Random isotopes in a harmonic rhombic chain: the zero-point energy

Atoms of mass 1 on the infinite rhombic chain (each hub A is linked to the next through two B sites in parallel) have one displacement x each. An A site (1/3 of all) has 4 neighbours, and a B site has 2 neighbours. A bond costs ½K(x_i − x_j)², with K = 1, and each site has a tether 2x². Independently, with probability 1/4, each B atom has its mass multiplied by 4.
Bound the quantum ground-state energy per atom, e, with ħ = 1.

Bounds and ranges, including those in percent, are rounded outwards (lower ends down, upper ends up). Gaps and other percentages come from the printed bounds.

Let ξ = 1 or 1/4 be the factor on a B atom's inverse mass, so that ξ_k = ⟨ξᵏ⟩ = 13/16, 49/64, 193/256, 769/1024. With D the force-constant matrix in mass-weighted coordinates, e = ½ tr √D per atom. This is 1.278400 to 1.278401 if every ξ = 1, and 0.873475 to 0.873476 if every ξ = 1/4. It is jointly concave in the ξ's and, as a trace norm, jointly convex in their square roots. By Jensen's inequality, the uniform crystal with ξ = 13/16 gives e ≤ 1.1985, and that with ξ = 49/64 = ⟨√ξ⟩² gives e ≥ 1.1770. With Φ the force constants, D has the spectrum of D′ = √Φ M⁻¹ √Φ, which is linear in the ξ's. Raising one ξ lowers D′^(−1/2), and with it the slope of e in any other, so e is also concave in the probability. Two pure domains thus give e ≥ 3/4 × 1.278400 + 1/4 × 0.873475 ≥ 1.1771.

At most μ₀ = 1 mode per atom can have ω > 0. The moments μ_k = tr Dᵏ per atom are sums over closed walks on the atoms. Staying has the weight 8/m on A and 6/m on B, and stepping along a bond −K/m. Using one B atom j times brings a factor ξ_j:
μ₁ = 8/3 + 4ξ₁ = 71/12
μ₂ = 64/3 + (8/3)ξ₁ + 24ξ₂ = 335/8
μ₃ = 512/3 + 32ξ₁ + 24ξ₂ + 144ξ₃ = 15533/48
μ₄ = 4096/3 + (1024/3)ξ₁ + (784/3)ξ₂ + (32/3)ξ₁² + 192ξ₃ + 864ξ₄ = 253765/96

Now 2e sums ω over the modes, and μ_k sums ω²ᵏ. By Hölder's inequality, e ≤ ½√(μ₀μ₁) ≤ 1.2163 and e ≥ ½√(μ₁³/μ₂) ≥ 1.1120. Polynomials that are nonnegative for ω ≥ 0 and have no odd power beyond ω, summed over the modes, do better:
(ω − 2)²(ω − 3)²(ω² + 10ω + 31) = ω⁶ − 32ω⁴ + 583ω² − 1500ω + 1116 ≥ 0, so 3000e ≤ 1116μ₀ + 583μ₁ − 32μ₂ + μ₃, or e ≤ 1.1831.
ω(ω − 2)²(ω − 3)²(31ω³ + 310ω² + 1111ω + 1500) = 31ω⁸ − 842ω⁶ + 8623ω⁴ − 50004ω² + 54000ω ≥ 0, so 108000e ≥ 50004μ₁ − 8623μ₂ + 842μ₃ − 31μ₄, or e ≥ 1.1601.

Such polynomials with n double roots need the moments up to μ_2n, and the best roots are Gauss nodes. The moments are exact, from an expansion in the fluctuations of ξ with the listed number of terms.
n | μ_2n/μ_(2n−1) | terms | e ≥ | e ≤ | gap/upper bound | seconds from n − 1 to n
2 | 8.17 | 83 | 1.1605 | 1.1817 | 1.8% | 0.004
3 | 8.74 | 230 | 1.1740 | 1.1775 | 0.30% | 0.004
4 | 9.05 | 581 | 1.17688 | 1.17719 | 0.026% | 0.007
5 | 9.22 | 1302 | 1.177158 | 1.177176 | 0.0015% | 0.009
6 | 9.33 | 2742 | 1.177169 | 1.177175 | 0.00051% | 0.02
In all, 1.177169 ≤ e ≤ 1.177175.

The random mixture lies at most 0.00054% above two pure domains. At other probabilities, with n = 15:
probability | μ₁ | μ₂ | e ≥ | e ≤ | excess over domains
0.1 | 191/30 | 45.55 | 1.237910 | 1.237911 | 0.0001% to 0.0003%
0.5 | 31/6 | 35.75 | 1.075944 | 1.075945 | 0.0005% to 0.0007%
0.75 | 53/12 | 29.625 | 0.974711 | 0.974712 | 0.0003% to 0.0006%
0.9 | 119/30 | 25.95 | 0.913969 | 0.913970 | 0.00005% to 0.00028%